A one-dimensional cluster A₂B₂C with contact forces

The real line holds two bosons A of mass 2, two bosons B of mass 4 and one particle C of mass 1. H = Σpᵢ²/2mᵢ + Σgᵢⱼδ(xᵢ − xⱼ) over ten pairs (ħ = 1), where g(AA) = 0, g(AB) = −4, g(AC) = −4, g(BB) = −1 and g(BC) = −2. Is A₂B₂C stable, and where is the bottom E of its spectrum?

Decimal bounds, including those on the margin of stability, are rounded outwards (lower ones down, upper ones up). Percentages come from the printed bounds.

A pair of reduced mass μ has the cusp exp(−κ|x|), with κ = −μg: κ(AA) = 0 × 1 = 0, κ(AB) = 4 × 4/3 = 16/3, κ(AC) = 4 × 2/3 = 8/3, κ(BB) = 1 × 2 = 2 and κ(BC) = 2 × 4/5 = 8/5. So AB is bound at −½ × 16/3 × 4 = −32/3, AC is bound at −½ × 8/3 × 4 = −16/3, B₂ is bound at −½ × 2 × 1 = −1 and BC is bound at −½ × 8/5 × 2 = −8/5.

Hall–Post: the internal kinetic energy is the sum of the pairs' relative ones with weights (mᵢ + mⱼ)/13, and each weight divides that pair's energy. That gives E ≥ −4 × (32/3)/(6/13) − 2 × (16/3)/(3/13) − 1/(8/13) − 2 × (8/5)/(5/13) = −89167/600 ≥ −148.6117.

Barta: E is at least the least Hψ/ψ of any positive ψ. The product ψ of the ten cusps cancels every δ, and decays in each gap at the rate a = Σκ of the pairs spanning it. With vᵢ = −∂ᵢ ln ψ/mᵢ, the 16 orderings up to reflection have
ordering | a | v | Hψ/ψ = −Σ½mv² | probability
AABBC | 40/3, 80/3, 98/5, 128/15 | −20/3, −20/3, 53/30, 83/30, 128/15 | −33041/225 | 0.0587
AABCB | 40/3, 80/3, 98/5, 214/15 | −20/3, −20/3, 53/30, 16/3, 107/30 | −30329/225 | 0.0351
AACBB | 40/3, 80/3, 368/15, 214/15 | −20/3, −20/3, 32/15, 77/30, 107/30 | −29201/225 | 0.0281
ABABC | 40/3, 254/15, 98/5, 128/15 | −20/3, −9/10, −4/3, 83/30, 128/15 | −2489/25 | 0.0925
ABACB | 40/3, 254/15, 98/5, 214/15 | −20/3, −9/10, −4/3, 16/3, 107/30 | −6563/75 | 0.0553
ABBAC | 40/3, 254/15, 248/15, 128/15 | −20/3, −9/10, 1/10, 4, 128/15 | −7387/75 | 0.1097
ABBCA | 40/3, 254/15, 248/15, 40/3 | −20/3, −9/10, 1/10, 16/5, 20/3 | −21521/225 | 0.0702
ABCAB | 40/3, 254/15, 254/15, 214/15 | −20/3, −9/10, 0, 4/3, 107/30 | −16489/225 | 0.0640
ABCBA | 40/3, 254/15, 254/15, 40/3 | −20/3, −9/10, 0, 9/10, 20/3 | −20729/225 | 0.0343
ACABB | 40/3, 248/15, 368/15, 214/15 | −20/3, −16/5, −4, 77/30, 107/30 | −23441/225 | 0.0453
ACBAB | 40/3, 248/15, 254/15, 214/15 | −20/3, −16/5, −1/10, 4/3, 107/30 | −17281/225 | 0.0656
BAABC | 214/15, 254/15, 98/5, 128/15 | −107/30, −4/3, −4/3, 83/30, 128/15 | −18161/225 | 0.0864
BAACB | 214/15, 254/15, 98/5, 214/15 | −107/30, −4/3, −4/3, 16/3, 107/30 | −15449/225 | 0.0517
BABAC | 214/15, 254/15, 248/15, 128/15 | −107/30, −4/3, 1/10, 4, 128/15 | −17921/225 | 0.1025
BACAB | 214/15, 254/15, 254/15, 214/15 | −107/30, −4/3, 0, 4/3, 107/30 | −1361/25 | 0.0299
BBAAC | 214/15, 368/15, 248/15, 128/15 | −107/30, −77/30, 4, 4, 128/15 | −8027/75 | 0.0707
The least value, in AABBC, proves E ≥ −33041/225 ≥ −146.8489. The probabilities go as 1/Πa, halved for ABCBA and BACAB with no separate mirror image, and averaging with their unrounded values gives E ≤ −94.0559.

The v need not be a gradient. Squaring ∂ᵢ + mᵢvᵢ proves E ≥ −max Σ½mv² whenever the separation speeds of two neighbours, before and after their exchange, add up to at least −2g: 0 for AA, 8 for AB, 8 for AC, 2 for BB and 4 for BC. The optimum rounds to this, with v reversed and negated in mirror images.
ordering | v | Σ½mv²
AABBC | −5.39, −5.39, 1.32, 2.32, 6.94 | 96.4356
AABCB | −5.53, −5.53, 0.97, 4.14, 3.52 | 96.3942
AACBB | −5.72, −5.72, 1.36, 2.19, 3.19 | 96.306
ABABC | −6.31, −1.71, −0.42, 3.1, 7.91 | 96.34475
ABACB | −6.46, −1.95, −0.45, 4.96, 4.15 | 96.2849
ABBAC | −6.33, −1.06, −0.06, 4.42, 8.32 | 96.4709
ABBCA | −6.6, −0.92, 0.08, 2.77, 6.87 | 96.29895
ABCAB | −6.78, −1.83, −0.73, 1.86, 4.48 | 96.53305
ABCBA | −6.69, −1.31, 0, 1.31, 6.69 | 96.3766
ACABB | −6.73, −3.87, −2.95, 2.41, 3.41 | 96.35625
ACBAB | −7.03, −3.64, −0.74, 1.9, 4.22 | 96.3677
BAABC | −4.39, −0.99, −0.99, 3.35, 8.17 | 96.32385
BAACB | −4.58, −1.09, −1.09, 5.2, 4.38 | 96.2178
BABAC | −4.22, −1.49, 0.61, 4.27, 8.88 | 96.2412
BACAB | −4.76, −1.71, 0, 1.71, 4.76 | 96.4786
BBAAC | −3.36, −2.36, 3.54, 3.54, 8.68 | 96.4528
In ABBAC, for instance, AB has 5.27 + 2.73 = 8 with BABAC, BB has 2 × 1 = 2, BA has 4.48 + 3.52 = 8 with ABABC and AC has 3.9 + 4.1 = 8 with ABBCA. Hence E ≥ −96.53305.

For an upper bound, let the rate in a gap depend freely on the two groups that it separates: a = 13 for A–AB₂C, 15.7 for B–A₂BC, 8.2 for C–A₂B₂, 24.5 for A₂–B₂C, 18.5 for AB–ABC, 16.7 for AC–AB₂, 23.8 for B₂–A₂C and 20.1 for BC–A₂B.
ordering | probability | v | Σ½mv² | contacts Σga
AABBC | 0.0736 | −6.5, −5.75, 1.1, 2.975, 8.2 | 129.1 | −98 − 20.1 − 16.4 = −134.5
AABCB | 0.0384 | −6.5, −5.75, 1.1, 4.4, 3.925 | 118.2 | −98 − 40.2 − 31.4 = −169.6
AACBB | 0.0325 | −6.5, −5.75, 0.7, 2.025, 3.925 | 114.6 | −98 − 47.6 − 15.7 = −161.3
ABABC | 0.0974 | −6.5, −1.375, −0.8, 2.975, 8.2 | 97.99 | −52 − 74 − 80.4 − 16.4 = −222.8
ABACB | 0.0509 | −6.5, −1.375, −0.8, 4.4, 3.925 | 87.16 | −52 − 74 − 80.4 − 31.4 = −237.8
ABBAC | 0.1173 | −6.5, −1.375, 0.45, 4.25, 8.2 | 98.12 | −52 − 18.5 − 66.8 − 32.8 = −170.1
ABBCA | 0.0740 | −6.5, −1.375, 0.45, 3.7, 6.5 | 95.53 | −52 − 18.5 − 33.4 − 52 = −155.9
ABCAB | 0.0553 | −6.5, −1.375, 0, 1.4, 3.925 | 78.80 | −52 − 37 − 74 − 62.8 = −225.8
ABCBA | 0.0334 | −6.5, −1.375, 0, 1.375, 6.5 | 92.06 | −52 − 37 − 37 − 52 = −178
ACABB | 0.0476 | −6.5, −3.7, −3.55, 2.025, 3.925 | 100.7 | −52 − 66.8 − 95.2 − 15.7 = −229.7
ACBAB | 0.0613 | −6.5, −3.7, −0.45, 1.4, 3.925 | 82.27 | −52 − 33.4 − 74 − 62.8 = −222.2
BAABC | 0.0807 | −3.925, −1.4, −0.8, 2.975, 8.2 | 84.73 | −62.8 − 80.4 − 16.4 = −159.6
BAACB | 0.0421 | −3.925, −1.4, −0.8, 4.4, 3.925 | 73.90 | −62.8 − 80.4 − 31.4 = −174.6
BABAC | 0.0971 | −3.925, −1.4, 0.45, 4.25, 8.2 | 84.86 | −62.8 − 74 − 66.8 − 32.8 = −236.4
BACAB | 0.0229 | −3.925, −1.4, 0, 1.4, 3.925 | 65.54 | −62.8 − 74 − 74 − 62.8 = −273.6
BBAAC | 0.0755 | −3.925, −2.025, 3.55, 4.25, 8.2 | 103.3 | −15.7 − 95.2 − 32.8 = −143.7
The unrounded entries give E ≤ −95.1587, and sums of 3, 8 and 24 such functions, with identical particles told apart and then symmetrized, give −95.3238, −95.5551 and −95.6508 (3.3 s).

Against E ≤ −95.6508, relative gaps are 55% for Hall–Post, 54% for Barta and 0.75% for the unrounded v, whose bound is −96.3704 (60 ms). Uncertified, the optimum's multipliers (and the trial state) give probability 0.120 (0.117) to ABBAC, 0.102 (0.101) to ABABC and 0.090 (0.096) to BABAC, the trial state's three likeliest orderings, while ⟨δ⟩ is 5.29 (5.37) for AA, 7.75 (7.68) for AB, 5.18 (5.11) for AC, 6.99 (7.29) for BB and 5.08 (5.08) for BC.

The same bound on the fragments gives thresholds of at least −59.7538 for C + A₂B₂, at least −47.0905 for A + AB₂C, at least −46.2671 for B + A₂BC, at least −33.6234 for AC + AB₂, at least −32.6521 for AB + ABC, at least −23.5614 for BC + A₂B, at least −13.2230 for B₂ + A₂C and at least −5.8214 for A₂ + B₂C. So A₂B₂C is stable, by at least 35.8970, or about 38% of |E|.